Binary alloy on the triangular lattice, with V₁, V₃, W₁ and W₂

The infinite triangular lattice consists of the integer points (x, y), with metric R² = x² + xy + y². Each site has an occupation n = 0 or 1, and H = Σ V nᵢnⱼ + Σ W nᵢnⱼnₖ, counting each pair once, with couplings labelled by symmetry class. A solute atom has n = 1, and a host atom n = 0. W₁ acts on every image of the equilateral triangle (0,0), (1,0), (0,1) (2 per site). W₂ acts on every image of the triangle (0,0), (1,0), (1,1) (6 per site).

class | R² | example | pairs per site
1 | 1 | (0,0) to (1,0) | 3
3 | 4 | (0,0) to (2,0) | 3

Bound the least energy per site E₀ at each concentration θ from 0 to 1, for (V₁, V₃, W₁, W₂) = (4, 1, 2, −1), (10, −3, 4, 3), (12, 1, −2, 1), (10, 6, 5, 4) and (20, 1, −3, 6).

With spatial averages θ = ⟨n⟩, P = ⟨nᵢnⱼ⟩ and T = ⟨nᵢnⱼnₖ⟩, the energy per site is E = 3V₁P₁ + 3V₃P₃ + 2W₁T₁ + 6W₂T₂. An inequality that holds in every state of a small cluster can be averaged over all the cluster's symmetry images. That makes it a linear constraint on these moments in any configuration, periodic or not. Below, a, b, c, … are the values on a cluster's sites, in order, and brackets give the classes of their pairs. Coexisting domains of two structures attain the chord between their points (θ, E). Kanamori's method proves a chord to be E₀ by writing E minus the chord as a sum of nonnegative terms.

For (4, 1, 2, −1), E = 12P₁ + 3P₃ + 4T₁ − 6T₂. A search of periodic cells suggests these structures, with moments (θ, P₁, P₃, T₁, T₂):
I: the pure host; (0, 0, 0, 0, 0); E = 0
II: solute atoms only where x − y ≡ 0 mod 3 (3-site √3×√3 cell); (1/3, 0, 0, 0, 0); E = 0
III: host atoms only where x − y ≡ 0 mod 3 (3-site √3×√3 cell); (2/3, 1/3, 1/3, 0, 1/3); E = 3
IV: the pure solute; (1, 1, 1, 1, 1); E = 13

On the triangle a (0,0), b (1,0), c (1,1) [ab, bc in class 1; abc in T₂], ⟨ab(1−c) + bc(1−a)⟩ = 2P₁ − 2T₂, so L₁ = P₁ − T₂ ≥ 0.
Chord I–II is exact, as E = 6L₁ + 6P₁ + 3P₃ + 4T₁ ≥ 0.
On the equilateral triangle a (0,0), b (2,0), c (0,2) [all pairs in class 3], the integer N = a+b+c has ⟨N⟩ = 3θ and ⟨N²⟩ = 3θ + 6P₃, so (N−1)(N−2) ≥ 0 gives L₂ = 1 − 3θ + 3P₃ ≥ 0.
On (0,0), (1,0), (0,1) [all pairs in class 1], (a+b+c−1)(a+b+c−2) ≥ 0 gives L₃ = 1 − 3θ + 3P₁ ≥ 0.
Chord II–III is exact, as E − (9θ − 3) = 6L₁ + L₂ + 2L₃ + 4T₁ ≥ 0.
On (0,0), (2,0) [in class 3], L₄ = ⟨(1−a)(1−b)⟩ = 1 − 2θ + P₃ ≥ 0.
On (0,0), (1,0) [in class 1], L₅ = ⟨(1−a)(1−b)⟩ = 1 − 2θ + P₁ ≥ 0.
On (0,0), (1,0), (0,1) [all pairs in class 1; abc in T₁], ⟨a(1−b)(1−c) + b(1−a)(1−c) + c(1−a)(1−b)⟩ = 3θ − 6P₁ + 3T₁, so L₆ = θ − 2P₁ + T₁ ≥ 0.
Chord III–IV is exact, as E − (30θ − 17) = 6L₁ + 3L₄ + 14L₅ + 4L₆ ≥ 0.

The formation energies E − 13θ are −13/3 (II) and −17/3 (III). A linear program at fixed θ also bounds E₀, starting from the range that the one-site moment leaves each term alone (Fréchet's inequalities). The table gives its bound at the θ of II and III as larger clusters are admitted, and the worst gap there, relative to the 83/27 by which III beats a random arrangement with the same θ, which has E = 164/27.

θ | 1/3 | 2/3 | gap
each term alone (Fréchet) | −2 | 1 | 65%
plus L on ≤ 3 sites | 0 | 3 | 0

For (10, −3, 4, 3), E = 30P₁ − 9P₃ + 8T₁ + 18T₂. The candidates are:
I: θ = 0, E = 0
V: solute atoms only at (0,0), with periods (2,0), (0,2) (4-site 2×2 cell); (1/4, 0, 1/4, 0, 0); E = −9/4
VI: solute atoms only where y ≡ 0 mod 2 (2-site cell); (1/2, 1/6, 1/2, 0, 0); E = 1/2
VII: host atoms only at (0,0), with periods (2,0), (0,2) (4-site 2×2 cell); (3/4, 1/2, 3/4, 1/4, 1/4); E = 59/4
IV: θ = 1, E = 47

On the sites of L₄, L₇ = ⟨b(1−a)⟩ = θ − P₃ ≥ 0.
Chord I–V is exact, as E + 9θ = 9L₇ + 30P₁ + 8T₁ + 18T₂ ≥ 0.
On a (0,0), b (1,0), c (2,0), d (0,1), e (1,1), add these lines, whose means follow the arrows:
  −2(b + d + e) → −6θ
  2(ad + bd + be + ce + de) + ab + bc → 12P₁
  −2ac → −2P₃
  −(abd + bce) → −2T₁
  −(abe + ade + bcd + cde) → −4T₂
Over 2⁵ states the least sum is −2, so L₈ = 1 − 3θ + 6P₁ − P₃ − T₁ − 2T₂ ≥ 0.
Chord V–VI is exact, as E − (11θ − 5) = 4L₇ + 5L₈ + 13T₁ + 28T₂ ≥ 0.
On the sites of L₆, L₉ = ⟨(1−a)(1−b)(1−c)⟩ = 1 − 3θ + 3P₁ − T₁ ≥ 0.
On the rhombus a (0,0), b (1,0), c (0,1), d (1,1) [ab, ac, bc, bd, cd in class 1; abc, bcd in T₁; abd, acd in T₂], ⟨2abcd + b(1−a)(1−c)(1−d) + c(1−a)(1−b)(1−d)⟩ = 2θ − 6P₁ + 4T₁ + 2T₂, so L₁₀ = θ − 3P₁ + 2T₁ + T₂ ≥ 0.
Chord VI–VII is exact, as E − (57θ − 28) = 9L₇ + 28L₉ + 18L₁₀ ≥ 0.
On the sites of L₁, L₁₁ = ⟨b(1−a)(1−c)⟩ = θ − 2P₁ + T₂ ≥ 0.
Chord VII–IV is exact, as E − (129θ − 82) = 82L₅ + 8L₆ + 9L₇ + 18L₁₁ ≥ 0.
The formation energies E − 47θ are −14 (V), −23 (VI) and −41/2 (VII).

For (12, 1, −2, 1), E = 36P₁ + 3P₃ − 4T₁ + 6T₂. The candidates are:
I: θ = 0, E = 0
II: θ = 1/3, E = 0
VIII: solute atoms only where x − y ≡ 0, 1 mod 4 (4-site cell); (1/2, 1/6, 1/6, 0, 1/12); E = 7
III: θ = 2/3, E = 15
IX: host atoms only where x − y ≡ 0 mod 4 (4-site cell); (3/4, 1/2, 7/12, 1/4, 1/3); E = 83/4
X: host atoms only where 2x − y ≡ 0 mod 7 (7-site √7×√7 cell); (6/7, 5/7, 5/7, 4/7, 4/7); E = 29
IV: θ = 1, E = 41

On the sites of L₆, ⟨ab(1−c) + ac(1−b) + bc(1−a)⟩ = 3P₁ − 3T₁, so L₁₂ = P₁ − T₁ ≥ 0.
Chord I–II is exact, as E = 4L₁₂ + 32P₁ + 3P₃ + 6T₂ ≥ 0.
On the sites of L₈, add:
  −(a + b + c) → −3θ
  ab + bc − de → P₁
  ac → P₃
  bde → T₁
  ade + cde → 2T₂
Over 2⁵ states the least sum is −1, so L₁₃ = 1 − 3θ + P₁ + P₃ + T₁ + 2T₂ ≥ 0.
Chord II–VIII is exact, as E − (42θ − 14) = 4L₃ + 7L₉ + 3L₁₃ ≥ 0.
On the sites of L₈, add:
  −(a + c) → −2θ
  −(bd + be) → −2P₁
  ac → P₃
  abd + bce + bde → 3T₁
  abe + bcd → 2T₂
Over 2⁵ states the least sum is −1, so L₁₄ = 1 − 2θ − 2P₁ + P₃ + 3T₁ + 2T₂ ≥ 0.
Chord VIII–III is exact, as E − (48θ − 17) = L₃ + 13L₉ + 3L₁₄ ≥ 0.
On the sites of L₈, add:
  d + e − (a + c) → 0
  −(ad + bd + be + ce) − 2de → −6P₁
  ac → P₃
  abd + bce + bde → 3T₁
  ade + cde → 2T₂
Over 2⁵ states the least sum is −1, so L₁₅ = 1 − 6P₁ + P₃ + 3T₁ + 2T₂ ≥ 0.
Chord III–IX is exact, as E − (69θ − 31) = 15L₅ + 13L₉ + 3L₁₅ ≥ 0.
On the centred hexagon a (1,0), b (2,0), c (0,1), d (1,1), e (2,1), f (0,2), g (1,2), add:
  d → θ
  −(ad + bd + cd + de + df + dg) − 2(ab + ac + be + cf + eg + fg) → −18P₁
  ag + bf + ce → 3P₃
  abd + acd + bde + cdf + deg + dfg → 6T₁
  abc + abe + acf + beg + cfg + efg → 6T₂
Over 2⁷ states the least sum is −3, so L₁₆ = 3 + θ − 18P₁ + 3P₃ + 6T₁ + 6T₂ ≥ 0.
Chord IX–X is exact, as E − (77θ − 37) = 24L₅ + 10L₉ + L₁₆ ≥ 0.
Chord X–IV is exact, as E − (84θ − 43) = 3L₄ + 36L₅ + 4L₉ + 6L₁₁ ≥ 0.
The formation energies E − 41θ are −41/3 (II), −27/2 (VIII), −37/3 (III), −10 (IX) and −43/7 (X).

For (10, 6, 5, 4), E = 30P₁ + 18P₃ + 10T₁ + 24T₂. The candidates are:
I: θ = 0, E = 0
II: θ = 1/3, E = 0
VIII: θ = 1/2, E = 10
III: θ = 2/3, E = 24
IX: θ = 3/4, E = 36
XI: host atoms only where x − y ≡ 0 mod 5 (5-site cell); (4/5, 3/5, 3/5, 2/5, 7/15); E = 44
X: θ = 6/7, E = 376/7
IV: θ = 1, E = 82

Chord I–II is exact, as E = 30P₁ + 18P₃ + 10T₁ + 24T₂ ≥ 0.
Chord II–VIII is exact, as E − (60θ − 20) = 2L₂ + 4L₃ + 2L₉ + 12L₁₃ ≥ 0.
On a (0,0), b (1,0), c (2,0), d (0,1), e (1,1), f (0,2), add:
  −2(a + c + f) → −6θ
  −2(bd + be + de) → −6P₁
  ac + af + cf → 3P₃
  3bde + abd + bce + def → 6T₁
  abe + ade + bcd + bdf + bef + cde → 6T₂
Over 2⁶ states the least sum is −3, so L₁₇ = 1 − 2θ − 2P₁ + P₃ + 2T₁ + 2T₂ ≥ 0.
Chord VIII–III is exact, as E − (84θ − 32) = 2L₂ + 4L₃ + 14L₉ + 12L₁₇ ≥ 0.
On the sites of L₁₇, add:
  2(b + d + e) − 4(a + c + f) → −6θ
  −(ab + ad + bc + ce + df + ef) − 4(bd + be + de) → −18P₁
  2(ac + af + cf) → 6P₃
  2(abd + bce + bde + def) → 8T₁
  abe + ade + bcd + bdf + bef + cde → 6T₂
Over 2⁶ states the least sum is −6, so L₁₈ = 3 − 3θ − 9P₁ + 3P₃ + 4T₁ + 3T₂ ≥ 0.
Chord III–IX is exact, as E − (144θ − 72) = 30L₅ + 24L₉ + 6L₁₅ + 4L₁₈ ≥ 0.
Chord IX–XI is exact, as E − (160θ − 84) = 48L₅ + 18L₉ + 2L₁₆ + 4L₁₈ ≥ 0.
Chord XI–X is exact, as E − (170θ − 92) = 6L₄ + 60L₅ + 14L₉ + 4L₁₆ ≥ 0.
Chord X–IV is exact, as E − (198θ − 116) = 18L₄ + 98L₅ + 10L₆ + 24L₁₁ ≥ 0.
The formation energies E − 82θ are −82/3 (II), −31 (VIII), −92/3 (III), −51/2 (IX), −108/5 (XI) and −116/7 (X). At θ = 2/3 the linear program's bound, with Fréchet's inequalities always kept, drops from 24 to 58/3 without L₉. No other single L matters there.

For (20, 1, −3, 6), E = 60P₁ + 3P₃ − 6T₁ + 36T₂. The candidates are:
I: θ = 0, E = 0
II: θ = 1/3, E = 0
XII: solute atoms only where x − y ≡ 0, 2 mod 5 (5-site cell); (2/5, 1/15, 2/15, 0, 0); E = 22/5
VI: θ = 1/2, E = 23/2
XIII: host atoms only where 4x − y ≡ 0, 2, 4, 7 mod 10 (10-site cell); (3/5, 3/10, 7/15, 1/10, 1/10); E = 112/5
XIV: host atoms only where 2x − y ≡ 0, 2 mod 6 (6-site cell); (2/3, 7/18, 5/9, 1/6, 1/6); E = 30
VII: θ = 3/4, E = 159/4
X: θ = 6/7, E = 435/7
IV: θ = 1, E = 93

Chord I–II is exact, as E = 6L₁₂ + 54P₁ + 3P₃ + 36T₂ ≥ 0.
Chord II–XII is exact, as E − (66θ − 22) = 10L₃ + 9L₉ + 3L₁₃ + 30T₂ ≥ 0.
On the sites of L₁₆, add:
  −2(a + b + c + e + f + g) − 4d → −16θ
  −(ab + ac + be + cf + eg + fg) → −6P₁
  2(ag + bf + ce) → 6P₃
  3(abd + acd + bde + cdf + deg + dfg) → 18T₁
  2(abc + abe + acf + ade + adf + bcd + bdg + beg + cdg + cfg + def + efg) → 24T₂
Over 2⁷ states the least sum is −6, so L₁₉ = 3 − 8θ − 3P₁ + 3P₃ + 9T₁ + 12T₂ ≥ 0.
Chord XII–VI is exact, as E − (71θ − 24) = 6L₃ + 15L₉ + L₁₉ + 24T₂ ≥ 0.
On the centred triangle a (1,−1), b (−1,0), c (0,0), d (0,1) [ac, bc, cd in class 1; abc, acd, bcd in T₂], L₂₀ = ⟨abcd + c(1−a)(1−b)(1−d)⟩ = θ − 3P₁ + 3T₂ ≥ 0.
On the sites of L₁₆, add:
  −(a + b + c + d + e + f + g) → −7θ
  −(ab + ac + ad + bd + be + cd + cf + de + df + dg + eg + fg) → −12P₁
  ag + bf + ce → 3P₃
  2(abd + acd + bde + cdf + deg + dfg) → 12T₁
  abc + abe + acf + ade + adf + bcd + bdg + beg + cdg + cfg + def + efg → 12T₂
Over 2⁷ states the least sum is −4, so L₂₁ = 4 − 7θ − 12P₁ + 3P₃ + 12T₁ + 12T₂ ≥ 0.
Chord VI–XIII is exact, as E − (109θ − 43) = 39L₉ + (21/2)L₁₀ + (9/2)L₂₀ + L₂₁ ≥ 0.
On the sites of L₁₆, add:
  −2(a + b + c + d + e + f + g) → −14θ
  −(ad + bd + cd + de + df + dg) − 2(ab + ac + be + cf + eg + fg) → −18P₁
  2(ag + bf + ce) → 6P₃
  2(abd + acd + bde + cdf + deg + dfg) → 12T₁
  2(abc + abe + acf + beg + cfg + efg) + ade + adf + bcd + bdg + cdg + def → 18T₂
Over 2⁷ states the least sum is −8, so L₂₂ = 4 − 7θ − 9P₁ + 3P₃ + 6T₁ + 9T₂ ≥ 0.
Chord XIII–XIV is exact, as E − (114θ − 46) = 42L₉ + 15L₁₀ + 4L₂₀ + L₂₂ ≥ 0.
On the sites of L₁₆, add:
  3d − (a + b + c + e + f + g) → −3θ
  −2(ad + bd + cd + de + df + dg) → −12P₁
  ag + bf + ce → 3P₃
  abd + acd + bde + cdf + deg + dfg → 6T₁
  ade + adf + bcd + bdg + cdg + def → 6T₂
Over 2⁷ states the least sum is −3, so L₂₃ = 1 − θ − 4P₁ + P₃ + 2T₁ + 2T₂ ≥ 0.
Chord XIV–VII is exact, as E − (117θ − 48) = 45L₉ + (33/2)L₁₀ + (9/2)L₂₀ + 3L₂₃ ≥ 0.
Chord VII–X is exact, as E − (209θ − 117) = 102L₅ + 12L₉ + 30L₁₁ + L₁₆ ≥ 0.
Chord X–IV is exact, as E − (216θ − 123) = 3L₄ + 114L₅ + 6L₉ + 36L₁₁ ≥ 0.
The formation energies E − 93θ are −31 (II), −164/5 (XII), −35 (VI), −167/5 (XIII), −32 (XIV), −30 (VII) and −123/7 (X). At θ = 3/4 the linear program's bound drops from 159/4 to 75/2 without L₉. No other single L matters there.

The searches whose results were kept took 2 s.